Onsager's lower bound for the moscovium atom

The moscovium atom has 115 electrons and a fixed nucleus, with H = Σᵢ(−½∇ᵢ² − 115/rᵢ) + W (continuum, nonrelativistic, atomic units), where W sums 1/rᵢⱼ over 6555 pairs. Bound its lowest energy E by replacing W with a one-electron potential.

Bounds are rounded outwards (lower ones down, upper ones up). Gaps and percentages come from the printed numbers.

The Hartree–Fock determinant [Rn] 5f¹⁴ 6d¹⁰ 7s² 7p³ ⁴S° gives E ≤ −43584. Its repulsion, 16053, is a spherical Hartree energy of 16674 less X = 621 for exchange and self-interaction. Dropping W leaves hydrogenic shells with 2, 8, 18, 32, 50 and 5 electrons, so E ≥ −115²(2/2 + 8/8 + 18/18 + 32/32 + 50/50 + 5/72) ≥ −67044.

Smear each electron into a unit cloud ∝ exp(−|x − xᵢ|²/s²). By Newton's theorem two clouds repel by at most 1/rᵢⱼ, and the 115 clouds minus any screening charge σ have positive Coulomb energy, a square that we drop. If σ is a sum of Gaussians with charges q and radii a,

W ≥ Σᵢu(rᵢ) − D,  u(r) = Σq erf(r/√(a² + s²))/r − 1/(√(2π)s),  D = ΣΣqq′/√(π(a² + a′²)).

The electrons are now independent, so E is at least the sum of the 115 lowest levels of −½∇² − 115/r + u, less D. One Gaussian, with q = 83.5, a = 0.19 and s = 0.049, makes u = 83.5 erf(r/√0.038501)/r − 1/(0.049√(2π)) and D = 83.5²/(0.19√(2π)) ≤ 14639.61. Sturm counts bound the levels from below, per electron: 1s² −6141.41, 2s² −1193.88, 2p⁶ −1190.29, 3s² −321.07, 3p⁶ −314.34, 3d¹⁰ −300.17, 4s² −96.50, 4p⁶ −90.13, 4d¹⁰ −76.35, 4f¹⁴ −52.38, 5s² −49.83, 5p⁶ −47.15, 5d¹⁰ −41.88, 5f¹⁴ −34.26, 6s² −32.98, 6p⁶ −31.67, 6d¹⁰ −29.11, 5g⁵ −28.10, so E ≥ −31541.38 − 14639.61 ≥ −46181.

Mean radii run from 0.013 to 3.4, so let each electron take, at each r, the allowed s that makes u largest. Each row refits the parameters (the first four rows start from the later ones), and its gap is measured from −43584.

Gaussians in σ | total charge | allowed widths | E ≥ | gap | gap/X | seconds
1 | 83.5 | 0.049 | −46181 | 2597 | 4.18 | 0.7
6 | 113.21 | 0.038 | −45027 | 1443 | 2.32 | 0.6
6 | 113.57 | 0.022, 0.086 | −44485 | 901 | 1.45 | 1
6 | 113.4 | 0.017, 0.045, 0.15 | −44335 | 751 | 1.21 | 1
1 | 82.1 | all | −45723 | 2139 | 3.44 | 0.5
2 | 102.4 | all | −44432 | 848 | 1.37 | 0.6
3 | 108.7 | all | −44230 | 646 | 1.04 | 1
4 | 111.3 | all | −44200 | 616 | 0.992 | 2
5 | 113.9 | all | −44191 | 607 | 0.977 | 2
6 | 114 | all | −44190 | 606 | 0.976 | 3

Of the first row's gap, more Gaussians alone remove 44%, free widths alone 18%, and both 77%.

With the single width 0.038, (q, a) = (0.71, 0.032), (4.4, 0.047), (11.6, 0.073), (34.1, 0.17), (40.7, 0.48), (21.7, 1.3) gives D ≤ 15858.04 and, per electron, the lower bounds 1s² −6035.01, 2s² −1121.52, 2p⁶ −1108.83, 3s² −307.08, 3p⁶ −295.50, 3d¹⁰ −269.38, 4s² −93.93, 4p⁶ −87.46, 4d¹⁰ −73.89, 4f¹⁴ −53.20, 5s² −30.90, 5p⁶ −27.95, 5d¹⁰ −22.17, 5f¹⁴ −14.48, 6s² −13.91, 6p⁶ −12.89, 6d¹⁰ −11.23, 7s² −10.92, 7p³ −10.79, so E ≥ −29168.91 − 15858.04 ≥ −45027.

The last row's (q, a) = (1.5, 0.012), (5.2, 0.033), (12.9, 0.078), (32.1, 0.18), (40.5, 0.48), (21.8, 1.3) gives D ≤ 16580.40 (the unrounded sum of self-energies near 74.8, 327, 851, 2284, 1363, 146 and cross terms near 251, 277, 301, 143, 28.4, 894, 1029, 494, 98.4, 2382, 1212, 244, 2862, 602, 719). At a few radii, with one term for each Gaussian and the smeared electron's self-energy last, adding the terms as rounded:

r | best s | u(r) | screened charge 115 − ru
0.01 | 0.0094 | 97 + 166 + 184 + 201 + 95 + 19 − 42 = 720 | 107.8
0.03 | 0.015 | 49 + 131 + 175 + 199 + 95 + 19 − 27 = 641 | 95.8
0.1 | 0.033 | 15.0 + 51.9 + 116.8 + 179.9 + 93.6 + 18.9 − 12.1 = 464.0 | 68.6
0.3 | 0.081 | 5.0 + 17.3 + 43.0 + 103.6 + 83.2 + 18.6 − 4.9 = 265.8 | 35.3
1 | 0.29 | 1.50 + 5.20 + 12.90 + 32.10 + 40.03 + 15.51 − 1.38 = 105.86 | 9.1
3 | 1.1 | 0.50 + 1.73 + 4.30 + 10.70 + 13.49 + 7.17 − 0.36 = 37.53 | 2.4
10 | 4.1 | 0.150 + 0.520 + 1.289 + 3.208 + 4.048 + 2.178 − 0.097 = 11.296 | 2.0

Its lowest levels, beside those of the bare nucleus:

subshell | electrons | −115²/2n² | level ≥ | running sum
1s | 2 | −6613 | −5906.00 | −11812.00
2s | 2 | −1653 | −1079.48 | −13970.96
2p | 6 | −1653 | −1054.24 | −20296.40
3s | 2 | −735 | −296.60 | −20889.60
3p | 6 | −735 | −283.15 | −22588.50
3d | 10 | −735 | −257.37 | −25162.20
4s | 2 | −413 | −86.72 | −25335.64
4p | 6 | −413 | −79.91 | −25815.10
4d | 10 | −413 | −66.89 | −26484.00
4f | 14 | −413 | −48.43 | −27162.02
5s | 2 | −265 | −22.85 | −27207.72
5p | 6 | −265 | −19.77 | −27326.34
5d | 10 | −265 | −14.05 | −27466.84
5f | 14 | −265 | −6.56 | −27558.68
6s | 2 | −184 | −4.65 | −27567.98
6p | 6 | −184 | −3.52 | −27589.10
6d | 10 | −184 | −1.65 | −27605.60
7s | 2 | −135 | −0.74 | −27607.08
7p | 3 | −135 | −0.51 | −27608.61

So E ≥ −27608.61 − 16580.40 ≥ −44190, and the gap of 606 is 1.4% of the upper bound's size and 3.8% of the repulsion. Deleting each Gaussian in turn, without refitting, costs 76, 470, 1524, 4199, 2253 and 196.

Evaluating each step in the determinant splits the gap (uncertified):

source | first row | last row
smearing | 928 | 262
square: clouds about their mean | 558 | 338
square: that mean minus σ | 918 | 2
the rest: orbital relaxation, mesh and rounding | 193 | 4

The hole energy, u minus the potential of σ, stands in for exchange. Per electron:

orbital | ⟨r⟩ | s there | exchange | hole energy | ratio
1s | 0.013 | 0.010 | −40.8 | −62.2 | 1.5
2s | 0.054 | 0.022 | −17.4 | −30.1 | 1.7
2p | 0.046 | 0.020 | −17.4 | −33.3 | 1.9
3s | 0.13 | 0.040 | −9.30 | −16.7 | 1.8
3p | 0.13 | 0.040 | −9.17 | −17.6 | 1.9
3d | 0.11 | 0.035 | −9.07 | −18.7 | 2.1
4s | 0.27 | 0.073 | −5.14 | −9.41 | 1.8
4p | 0.27 | 0.073 | −4.99 | −9.63 | 1.9
4d | 0.26 | 0.070 | −4.75 | −9.83 | 2.1
4f | 0.24 | 0.065 | −4.41 | −10.0 | 2.3
5s | 0.53 | 0.14 | −2.77 | −5.11 | 1.8
5p | 0.54 | 0.14 | −2.62 | −5.05 | 1.9
5d | 0.57 | 0.15 | −2.32 | −4.84 | 2.1
5f | 0.63 | 0.17 | −1.79 | −4.31 | 2.4
6s | 1.1 | 0.32 | −1.15 | −2.29 | 2.0
6p | 1.2 | 0.36 | −1.01 | −2.12 | 2.1
6d | 1.4 | 0.43 | −0.719 | −1.72 | 2.4
7s | 2.8 | 1.0 | −0.277 | −0.694 | 2.5
7p | 3.4 | 1.3 | −0.238 | −0.544 | 2.3

Summed over the determinant's electrons, hole energies overshoot exchange by 43, 121, 162, 165, 80, 19 and 1.8 in shells n = 1, 2, 3, 4, 5, 6 and 7. The Thomas–Fermi energy −0.768745 × 115^(7/3) = −49440 is provably too low, and with Scott's term 115²/2 it becomes −42828, which is provably too high. The gap is 2020 times the 7p orbital's binding energy, 0.300, far too coarse for ionization energies.